TM gap above band 4 of a square photonic crystal of square rods, with plane group p4gm

Light in the plane of an infinite crystal obeys −∇²E = (2πν)² εE, for the field perpendicular to the plane, where ν is 1 over the vacuum wavelength. The cell is spanned by perpendicular vectors of length 1. With centres in fractional coordinates, ε = 6 in squares of side 0.22 (parallel to the axes) centred at (0.15, 0.35), (0.35, 0.85), (0.65, 0.15) and (0.85, 0.65); and ε = 1 elsewhere. Bound max ν₄(k) and min ν₅(k) over the Brillouin zone.

Bounds, including that on |k|, are rounded outwards (lower ones down, upper ones up). So are the percentages that bound gap/midgap, which come from the printed bounds on ν.

Wave vectors are listed in the reciprocal basis, so exp(2πi G·r) is periodic for integers G = (h, j), and |G|² = h² + j². The squares fill f = 4×0.22² ≈ 0.1936 of the cell. So ε has mean 1.968 and Fourier coefficients 5 × f F S, where F is the product of sin x/x at x = π × side × each Cartesian component of G, and S is the mean of exp(−2πi G·r) over the centres. These are the first few, with each entry calculated from unrounded values:

G | G² | F | S | coefficient
(1, 0) | 1 | 0.922 | 0 | 0
(1, 1) | 2 | 0.851 | −0.345 | −0.284
(2, 0) | 4 | 0.711 | −0.309 | −0.213
(2, 1) | 5 | 0.655 | −0.769 | −0.488
(2, 2) | 8 | 0.505 | 0.095 | 0.047
(3, 0) | 9 | 0.423 | 0 | 0
(3, 1) | 10 | 0.390 | 0.559 | 0.211

Write [g] for a function's matrix in the kept plane waves. Ritz's method, with [ε], gives upper bounds. By Cauchy–Schwarz, multiplication by a positive g is at least the operator that is [1/g]⁻¹ on those waves and 0 on the rest. Apply that to g = c − ε, with a constant c > 6. The omitted waves then decouple and see ε = c. So replacing [ε] by c − [1/g]⁻¹ gives lower bounds, so long as each omitted wave has |k + G|² ≥ cν².

Symmetry and time reversal leave 1/8 of the zone, a triangle with corners Γ = (0, 0), X = (1/2, 0) and M = (1/2, 1/2). There |k| ≤ 0.7072, so c = (least omitted |G| − 0.7072)²/1.03², rounded down, serves up to ν = 1.03. Where a coarse search puts the edges:

waves | next G² | c | ν₄ at (1/4, 1/8) | ν₅ at Γ | time
13 | 5 | 2.2 | ≤ 0.676, no lower bound | ≤ 0.919, no lower bound | 4 ms
45 | 16 | 10.2 | [0.626, 0.651] | [0.850, 0.895] | 11 ms
137 | 45 | 33.9 | [0.6450, 0.6490] | [0.8842, 0.8887] | 48 ms
349 | 113 | 92.8 | [0.64776, 0.64854] | [0.88711, 0.88803] | 0.3 s

With 349 waves, the symmetry points and corners have:

k | vacuum ν² | ν₄ | ν₅
Γ | 0, 1 (×4) | [0.611, 0.613] | [0.887, 0.889]
X | 1/4 (×2), 5/4 (×4) | [0.640, 0.642] | [0.909, 0.912]
M | 1/2 (×4), 5/2 (×8) | [0.511, 0.513] | [0.966, 0.968]

The quadratic form is convex in k. So on a triangle, the top Ritz value in the centre's four lowest states is greatest at a corner, and bounds ν₄ from above. Five triangles give ν₄ ≤ 0.6758:

corners | its ν there
Γ, (1/4, 0), (1/4, 1/4) | 0.6416, 0.6480, 0.6758
(1/4, 0), X, (1/4, 1/4) | 0.6535, 0.6666, 0.6567
(1/4, 1/4), (3/8, 1/8), (1/2, 1/4) | 0.6454, 0.6473, 0.6015
(1/4, 1/4), (1/2, 1/4), M | 0.6656, 0.5964, 0.5232
(3/8, 1/8), X, (1/2, 1/4) | 0.6445, 0.6620, 0.6080

For ν₅, take the lower-bound form, replace it by its tangent in k at the centre, and add a large penalty, of rank four, on its own four lowest states there. The least eigenvalue is then at most ν₅², and concave in k, so it's least at a corner. Five triangles give ν₅ ≥ 0.8712:

corners | its ν there
Γ, (1/4, 0), (1/8, 1/8) | 0.8712, 0.8889, 0.8957
(1/8, 1/8), (1/4, 0), (1/4, 1/4) | 0.8972, 0.8826, 0.9183
(1/4, 0), X, (1/4, 1/4) | 0.8879, 0.8823, 0.9066
(1/4, 1/4), X, (1/2, 1/4) | 0.9135, 0.8746, 0.9268
(1/4, 1/4), (1/2, 1/4), M | 0.9100, 0.9313, 0.9510

Now bisect the worst cell repeatedly, each half keeping its parent's bound if that is better.

triangles | max ν₄ ≤ | min ν₅ ≥ | gap/midgap ≥ | time
1 + 1 | 0.7250 | 0.7933 | 8.9% | 0.1 s
5 + 5 | 0.6758 | 0.8712 | 25.2% | 0.7 s
20 + 20 | 0.6522 | 0.8871 | 30.5% | 3.0 s
80 + 20 | 0.6495 | 0.8871 | 30.9% | 4.9 s

So 0.6495 < ν < 0.8871 has no TM mode. Conversely ν₄ ≥ 0.6485 at (3/16, 3/16) and ν₅ ≤ 0.88803 at Γ, which encloses both edges and limits the ratio to 31.2%. Before rounding, the cutoff's uncertainty in those two levels makes up 97% of the enclosures' combined width. Those two Ritz states hold 88% and 33% of their electric energy where ε = 6.

TE modes fill this gap: band 4 runs from below 0.633 at M to above 0.878 at X and band 5 runs from below 0.876 at Γ to above 1.029 at M.

With 145 waves and other sizes:

side | max ν₄ | min ν₅
0.19 | [0.687, 0.698] | [0.929, 0.935]
0.21 | [0.656, 0.666] | [0.899, 0.906]
0.23 | [0.630, 0.638] | [0.864, 0.872]
0.25 | [0.608, 0.615] | [0.826, 0.835]

Raising ε anywhere lowers every frequency, so 0.698 < ν < 0.826 stays free of TM modes even if each side errs independently by up to 0.03.